When does a star of 30 + 1 + 1 relativistic bosons with masses 1, 2 and 6 collapse?

In the 3D continuum, H = Σ √(pᵢ² + mᵢ²) − GΣ mᵢmⱼ/rᵢⱼ, with ħ = c = 1. The bosons are 30 of mass 1 (A), 1 of mass 2 (B) and 1 of mass 6 (C). Bound G*, the coupling beyond which H has no lower bound.

Final and intermediate bounds are rounded outwards (lower ones down, upper ones up), with each t rounded up. Gaps come from the printed bounds.

1. Sharing out the pairs. By Kato's inequality, √(p² + m²) ≥ |p| ≥ 2/(πr) about any point. Split each pair's attraction between its two ends, and call a particle's total its load. Then H ≥ 0 if G times every load is at most 2/π. In units of G, the strengths total 435 for AA, 60 for AB, 180 for AC and 12 for BC.
Split evenly, each A carries (435 + 0.5·60 + 0.5·180)/30 = 18.5, B carries (0.5·60 + 0.5·12) = 36 and C carries (0.5·180 + 0.5·12) = 96. So G* ≥ 2/(π·96) ≥ 0.00663.
If A takes 0.64 of AB, A takes 0.95 of AC and B takes none of BC, each A carries (435 + 0.64·60 + 0.95·180)/30 = 21.48, B carries (0.36·60) = 21.6 and C carries (0.05·180 + 12) = 21. So G* ≥ 2/(π·21.6) ≥ 0.02947.

2. A collapsing state. √(p² + m²) ≤ |p| + m, and e^(−ar) has ⟨|p|⟩ = 8a/(3π). Clouds from e^(−ar) and e^(−br) have ⟨1/r₁₂⟩ = ab(a² + 3ab + b²)/(a + b)³, which is 5a/8 at a = b. Put A in e^(−2λr), B in e^(−3λr) and C in e^(−5λr). The kinetic energy is at most the rest mass plus 544λ/(3π). The attraction is Gλ times 435·5·2/8 + 60·2·3·(2² + 3·2·3 + 3²)/5³ + 180·2·5·(2² + 3·2·5 + 5²)/7³ + 12·3·5·(3² + 3·3·5 + 5²)/8³ ≥ 970.42. If that wins, ⟨H⟩ → −∞ as λ grows, so G* ≤ 544/(3π·970.42) ≤ 0.05948.

Result: 0.02947 ≤ G* ≤ 0.05948. Relative to the upper bound, 0.05948, the gaps are 88.9% (even split) and 50.5% (tuned split).

Below collapse, use √(p² + m²) ≥ t|p| + m√(1 − t²) with t ≥ πG·load/2, so that t|p| cancels each load. From above, ⟨√(p² + m²)⟩ ≤ √(⟨p²⟩ + m²). At G = 0.02, t = 0.675, 0.679, 0.660 puts the lowest energy above 30·√(1 − 0.675²) + 2·√(1 − 0.679²) + 6·√(1 − 0.660²) ≥ 28.11. Step 2's state at λ = 0.16 puts it below 30·√(0.32² + 1²) + √(0.48² + 2²) + √(0.8² + 6²) − 0.02·0.16·970.42 ≤ 36.51, against the rest mass 38.

Second case. The bosons are 30 of mass 1 (A), 1 of mass 2 (B) and 1 of mass 10 (C).

1. Sharing out the pairs. In units of G, the strengths total 435 for AA, 60 for AB, 300 for AC and 20 for BC.
Split evenly, each A carries (435 + 0.5·60 + 0.5·300)/30 = 20.5, B carries (0.5·60 + 0.5·20) = 40 and C carries (0.5·300 + 0.5·20) = 160. So G* ≥ 2/(π·160) ≥ 0.00397.
If A takes 0.58 of AB, A takes 0.98 of AC and B takes none of BC, each A carries (435 + 0.58·60 + 0.98·300)/30 = 25.46, B carries (0.42·60) = 25.2 and C carries (0.02·300 + 20) = 26. So G* ≥ 2/(π·26) ≥ 0.02448.

2. A collapsing state. Put A in e^(−λr), B in e^(−2λr) and C in e^(−3λr). The kinetic energy is at most the rest mass plus 280λ/(3π). The attraction is Gλ times 435·5·1/8 + 60·2·(1² + 3·2 + 2²)/3³ + 300·3·(1² + 3·3 + 3²)/4³ + 20·2·3·(2² + 3·2·3 + 3²)/5³ ≥ 617.71. If that wins, ⟨H⟩ → −∞ as λ grows, so G* ≤ 280/(3π·617.71) ≤ 0.04810.

Result: 0.02448 ≤ G* ≤ 0.04810. Relative to the upper bound, 0.04810, the gaps are 91.7% (even split) and 49.1% (tuned split).

At G = 0.01, t = 0.400, 0.396, 0.409 puts the lowest energy above 30·√(1 − 0.400²) + 2·√(1 − 0.396²) + 10·√(1 − 0.409²) ≥ 38.457. Step 2's state at λ = 0.19 puts it below 30·√(0.19² + 1²) + √(0.38² + 2²) + √(0.57² + 10²) − 0.01·0.19·617.71 ≤ 41.416, against the rest mass 42.

Third case. The bosons are 30 of mass 3 (A), 1 of mass 4 (B) and 1 of mass 10 (C).

1. Sharing out the pairs. In units of G, the strengths total 3915 for AA, 360 for AB, 900 for AC and 40 for BC.
Split evenly, each A carries (3915 + 0.5·360 + 0.5·900)/30 = 151.5, B carries (0.5·360 + 0.5·40) = 200 and C carries (0.5·900 + 0.5·40) = 470. So G* ≥ 2/(π·470) ≥ 0.001354.
If A takes 0.55 of AB, A takes 0.86 of AC and B takes none of BC, each A carries (3915 + 0.55·360 + 0.86·900)/30 = 162.9, B carries (0.45·360) = 162 and C carries (0.14·900 + 40) = 166. So G* ≥ 2/(π·166) ≥ 0.003835.

2. A collapsing state. Put A in e^(−λr), B in e^(−λr) and C in e^(−2λr). The kinetic energy is at most the rest mass plus 264λ/(3π). The attraction is Gλ times 3915·5·1/8 + 360·5·1/8 + 900·2·(1² + 3·2 + 2²)/3³ + 40·2·(1² + 3·2 + 2²)/3³ ≥ 3437.8. If that wins, ⟨H⟩ → −∞ as λ grows, so G* ≤ 264/(3π·3437.8) ≤ 0.008149.

Result: 0.003835 ≤ G* ≤ 0.008149. Relative to the upper bound, 0.008149, the gaps are 83.4% (even split) and 52.9% (tuned split).

At G = 0.002, t = 0.512, 0.509, 0.522 puts the lowest energy above 90·√(1 − 0.512²) + 4·√(1 − 0.509²) + 10·√(1 − 0.522²) ≥ 89.28. Step 2's state at λ = 0.66 puts it below 30·√(0.66² + 3²) + √(0.66² + 4²) + √(1.32² + 10²) − 0.002·0.66·3437.8 ≤ 101.76, against the rest mass 104.